Relaxation rate of a birth–death process with saturable gain

A count n = 0, 1, 2, … rises by one at rate b(n) = 0.25n(n − 1) + 16(n + 1)/(n + 3) (pairwise autocatalysis + saturable gain) and falls by one at rate d(n) = 0.5n(n + 6) + 3 min(n, 6) (recombination with an excess partner + service). Bound the generator's gap Δ, with no cut-off on n.

Bounds are rounded outwards (lower ones down, upper ones up), and the constant B in Hardy's inequality is rounded up. Percentages come from the printed bounds.

For any observable f, the differences f(n+1) − f(n) decay under a tridiagonal matrix whose row n is −d(n), a(n) = b(n) + d(n+1), −b(n+1). Constants drop out, so its lowest level is Δ. A positive trial vector with successive ratios v(n) gives Chen's Barta-type bound Δ ≥ inf κ(n), κ = a(n) − d(n)/v(n−1) − b(n+1)v(n).
With v = 1, κ = (n³ + 14n² + 61n + 20)/[2(n + 3)(n + 4)] for n ≥ 6, and runs 23/6, 5.4, 193/30, 152/21, 111/14, 77/9, …. Its least value is at n = 0, so Δ ≥ 23/6.

From π(n+1)/π(n) = b(n)/d(n+1), the equilibrium π runs 0.382, 0.313, 0.179, 0.080, 0.031, 0.010, 0.0033, …, with median 1. Hardy's inequality gives Δ ≥ 1/(4B), where B is the largest product of a tail's probability and the resistance Σ1/(πb) between it and the median. From the unrounded π, the largest on each side are 1/b(0) = 3/16 for n = 0 and 0.305 × 0.399 for n ≥ 2. So Δ ≥ 1/(4 × 0.188) ≥ 1.32.

To force κ ≥ x, take p(n) = b(n+1)v(n) from the pivots p(n) = a(n) − x − b(n)d(n)/p(n−1):
n | b | d | a | p at x = 5.3, rounded down | at 5.5, up
0 | 16/3 | 0 | 71/6 | 6.53 | 6.34
1 | 8 | 6.5 | 22 | 8.73 | 8.3
2 | 10.1 | 14 | 32.6 | 11.1 | 10.1
3 | 73/6 | 22.5 | 265/6 | 14.2 | 11.6
4 | 101/7 | 32 | 797/14 | 19.1 | 11.7
5 | 17 | 42.5 | 71 | 27.8 | 3.75
6 | 359/18 | 54 | 751/9 | – | −209
As p(5) ≥ b(6), continue with v = 1. Then κ(6 + j) − 5.3 ≥ (5j³ + 107j² + 678j + 760)/[10(j + 9)(j + 10)] ≥ 0, so Δ ≥ 5.3. The pivot −209 shows that a finite block has a level at or below 5.5, so Δ ≤ 5.5.

The same two tests, with x optimized:
pivots kept | tail v | Δ ≥ | Δ ≤ | width over the best upper bound | seconds
2 | 1 | 4.65 | 8.10 | 64% | 0.07
4 | 1 | 5.28 | 5.94 | 12% | 0.07
6 | 1 | 5.4003 | 5.499 | 1.8% | 0.08
8 | 1 | 5.4040 | 5.421 | 0.31% | 0.08
10 | 1 | 5.40496 | 5.4075 | 0.047% | 0.08
12 | 1 | 5.40512 | 5.40550 | 0.0070% | 0.07
14 | 1 | 5.40515 | 5.40521 | 0.0011% | 0.06

So 5.40515 ≤ Δ ≤ 5.40521, a width of 0.0011% of the upper bound. Hardy reaches 24% of that bound, and v = 1 reaches 71%. The test function n has ⟨b⟩/Var n ≈ 8.047/1.455, about 1.02 times that bound (uncertified).